Bounds on the magnetization curve of the mixed-spin (1/2, 1) Heisenberg antiferromagnet on a bond-depleted square lattice, J = (1, 1/2, 1, 1/2)

Spins 1/2 (A, B and C sites) and 1 (D sites) sit on an infinite square lattice with 1/3 of its bonds removed. Its 2D cell has six sites (A, B1, B2, C1, C2, D), and B1(−1,0) is B1 shifted by (−1,0) cells. Each cell's eight bonds form four symmetry classes:
class 1, J₁ = 1: B1–C1, B2–C2 (making dimers)
class 2, J₂ = 1/2: A–B1(−1,0), A–B2 (making three-site paths)
class 3, J₃ = 1: C1–D, C2–D(0,−1) (making three-site paths)
class 4, J₄ = 1/2: A–B1, A–B2(−1,0) (making three-site paths)
H = Σ J Sᵢ·Sⱼ − h Σ Sᶻᵢ counts each bond once, with ħ = 1. Bound the ground-state energy per site e at every h ≥ 0, and the field h* at which all spins become polarized.

Decimal bounds and ranges are rounded outwards (lower ends down, upper ends up). Gaps and the trial energy's size come from the rounded bounds.

Let c₁, c₂, c₃, c₄ be the mean of ⟨S·S⟩ over each class, and m that of ⟨Sᶻ⟩, which by site letter is m = (1/6)m(A) + (1/3)m(B) + (1/3)m(C) + (1/6)m(D). Then e = (1/3)c₁ + (1/6)c₂ + (1/3)c₃ + (1/6)c₄ − hm. A piece with total spin T has Tᶻ ≤ T, so any rising line under its levels, plotted against T, is an operator inequality in Tᶻ. Averaged over the piece's symmetry copies, it holds for these means in any state. S₁, S₂, … are a piece's spins as listed, and a sum of spins shares its letter with its quantum number.

The bond B1–C1 has levels −3/4, 1/4 at T = 0, 1, so c₁ ≥ max[−3/4, m(B) + m(C) − 3/4].
The bond A–B1(−1,0) likewise gives c₂ ≥ max[−3/4, m(A) + m(B) − 3/4].
The bond C1–D has levels −1, 1/2 at T = 1/2, 3/2, so c₃ ≥ max[−1, (3/2)m(C) + (3/2)m(D) − 7/4].
The bond A–B1 likewise gives c₄ ≥ max[−3/4, m(A) + m(B) − 3/4].
(a) On the two-arm star {C1, B1, D}, K = S₂+S₃ and T = S₁+K give S₁·K = (1/2)T(T+1) − (1/2)K(K+1) − 3/8. Its lowest level for each T is −3/4, −5/4, 3/4 at T = 0, 1, 2, and Tᶻ averages to m(B) + m(C) + m(D). So
  c₁ + c₃ ≥ max[−5/4, 2m(B) + 2m(C) + 2m(D) − 13/4].
(b) On the four-arm star {A, B1, B2, B1(−1,0), B2(−1,0)}, K = S₂+S₃+S₄+S₅ and T = S₁+K give S₁·K = (1/2)T(T+1) − (1/2)K(K+1) − 3/8. Its lowest level for each T is −1, −3/2, 1 at T = 1/2, 3/2, 5/2, and Tᶻ averages to m(A) + 4m(B). So
  2c₂ + 2c₄ ≥ max[−3/2, (5/2)m(A) + 10m(B) − 21/4].
(c) On the two-arm star {D, C1, C2(0,1)}, K = S₂+S₃ and T = S₁+K give S₁·K = (1/2)T(T+1) − (1/2)K(K+1) − 1. Its lowest level for each T is −2, −1, 1 at T = 0, 1, 2, and Tᶻ averages to 2m(C) + m(D). So
  2c₃ ≥ max[−2, 2m(C) + m(D) − 2, 4m(C) + 2m(D) − 3].
(d) On the square {A, A(1,0), B1, B2} (opposite corners first), K = S₁+S₂, L = S₃+S₄ and T = K+L give K·L = (1/2)T(T+1) − (1/2)L(L+1) − (1/2)K(K+1). Its lowest level for each T is −2, −1, 1 at T = 0, 1, 2, and Tᶻ averages to 2m(A) + 2m(B). So
  2c₂ + 2c₄ ≥ max[−2, 2m(A) + 2m(B) − 2, 4m(A) + 4m(B) − 3].

Minimizing e under these, with c₁ ≤ 1/4, c₂ ≤ 1/4, c₃ ≤ 1/2, c₄ ≤ 1/4, |m(A)| ≤ 1/2, |m(B)| ≤ 1/2, |m(C)| ≤ 1/2 and |m(D)| ≤ 1, gives a broken line:
h | optimal c₁, c₂, c₃, c₄ | optimal m(A), m(B), m(C), m(D) | e ≥
0 to 1 | −11/20, −1/4, −7/10, −1/2 | −1/20, 3/10, −1/10, 4/5 | −13/24 − (23/120)h
1 to 2 | −11/20, −1/4, −7/10, −1/4 | 1/5, 3/10, −1/10, 4/5 | −1/2 − (7/30)h
2 to 13/6 | −11/20, 1/20, −7/10, 1/20 | 1/2, 3/10, −1/10, 4/5 | −2/5 − (17/60)h
13/6 to 8/3 | −1/12, 1/4, −1/2, 1/4 | 1/2, 1/2, 1/6, 2/3 | −1/9 − (5/12)h
above 8/3 | 1/4, 1/4, 1/2, 1/4 | 1/2, 1/2, 1/2, 1 | 1/3 − (7/12)h
As e is concave in h, and its slope is at least −7/12, only the corners need proof, each by a positive combination of the inequalities:
  h = 0: e = (1/3)(c₁ + c₃) + (1/6)(c₂ + c₄) ≥ −5/12 − 1/8 = −13/24
  h = 1: e = (2/15)(c₁ − m(B) − m(C)) + (1/30)(2c₃ − 3m(C) − 3m(D)) + (11/60)(c₁ + c₃) + (1/60)(c₁ + c₃ − 2m(B) − 2m(C) − 2m(D)) + (1/30)(2c₃ − 2m(C) − m(D)) + (1/6)(c₂ + c₄ − m(A) − m(B)) ≥ −1/10 − 7/60 − 11/48 − 13/240 − 1/15 − 1/6 = −11/15
  h = 2: e = (4/15)(c₁ − m(B) − m(C)) + (1/6)(c₂ − m(A) − m(B)) + (1/15)(2c₃ − 3m(C) − 3m(D)) + (1/6)(c₄ − m(A) − m(B)) + (1/30)(c₁ + c₃) + (1/30)(c₁ + c₃ − 2m(B) − 2m(C) − 2m(D)) + (1/15)(2c₃ − 2m(C) − m(D)) ≥ −1/5 − 1/8 − 7/30 − 1/8 − 1/24 − 13/120 − 2/15 = −29/30
  h = 13/6: e = (1/36)(−m(A)) + (5/18)(c₁ − m(B) − m(C)) + (1/6)(c₂ − m(A) − m(B)) + (1/18)(2c₃ − 3m(C) − 3m(D)) + (1/6)(c₄ − m(A) − m(B)) + (1/18)(c₁ + c₃ − 2m(B) − 2m(C) − 2m(D)) + (1/12)(2c₃ − 2m(C) − m(D)) ≥ −1/72 − 5/24 − 1/8 − 7/36 − 1/8 − 13/72 − 1/6 = −73/72
  h = 8/3: e = (1/9)(−m(A)) + (2/9)(−m(B)) + (1/3)(c₁ − m(B) − m(C)) + (1/6)(c₂ − m(A) − m(B)) + (1/9)(2c₃ − 3m(C) − 3m(D)) + (1/6)(c₄ − m(A) − m(B)) + (1/9)(c₃ − 2m(C) − m(D)) ≥ −1/18 − 1/9 − 1/4 − 1/8 − 7/18 − 1/8 − 1/6 = −11/9

Trial states give upper bounds. In the cone state the spins have azimuth 0° at A, 180° at B1, 180° at B2, 0° at C1, 0° at C2, 180° at D in every cell, and one polar angle θ. So e ≤ −(1/3) sin²θ + (1/3) cos²θ − (7/12)h cos θ, which is least at cos θ = (7/16)h, up to 1.
State 1 has A, C1 and C2 down and the rest up: c₁ = −1/4, c₂ = −1/4, c₃ = −1/2, c₄ = −1/4 and m = 1/12, so e ≤ −1/3 − (1/12)h.
State 2 has each class-1 bond at its lowest level with T = Tᶻ = 0, and the other spins up: c₁ = −3/4, c₂ = 0, c₃ = 0, c₄ = 0 and m = 1/4, so e ≤ −1/4 − (1/4)h.
State 3 has all spins up: c₁ = 1/4, c₂ = 1/4, c₃ = 1/2, c₄ = 1/4 and m = 7/12, so e ≤ 1/3 − (7/12)h.

The pieces are added one at a time below. Gaps are relative to 0.333, the size of the trial energy at h = 0. The last column is what the inequalities allow once e is at most the trial energy, before that is rounded.
h | e ≥ from bonds | with (a) | with (b) | with (c) | with (d) | e ≤ | gap | m over its saturated value
0 | −0.834 | −0.667 | −0.542 | −0.542 | −0.542 | −0.333 (state 1) | 63% | ≤ 0.54
0.5 | −0.875 | −0.750 | −0.657 | −0.648 | −0.638 | −0.375 (state 1) | 79% | ≤ 0.66
1 | −0.917 | −0.834 | −0.771 | −0.755 | −0.734 | −0.500 (state 2) | 70% | ≤ 0.75
1.5 | −0.959 | −0.917 | −0.886 | −0.861 | −0.850 | −0.625 (state 2) | 68% | 0.09 to 0.88
2 | −1.000 | −1.000 | −1.000 | −0.967 | −0.967 | −0.843 (cone) | 37% | 0.25 to 0.98
2.5 | −1.209 | −1.209 | −1.209 | −1.153 | −1.153 | −1.125 (state 3) | 8.4% | 0.57 to 1.00

Above h = 8/3 the lower bound equals the polarized state's energy, so h* ≤ 8/3. The cone is lower than that state up to h = 16/7. Small tilts εu, with u = 2, −3, −3, 7, 7, −5 on A, B1, B2, C1, C2, D, do better. As Σ(uᵢ − uⱼ)² is 200, 50, 288 and 50 by class, they change a cell's energy by ε²/2 times hΣSᵢuᵢ² − ΣJSᵢSⱼ(uᵢ − uⱼ)² = 85h − 413/2, which is negative for h < 413/170. So 2.429 ≤ h* ≤ 2.667.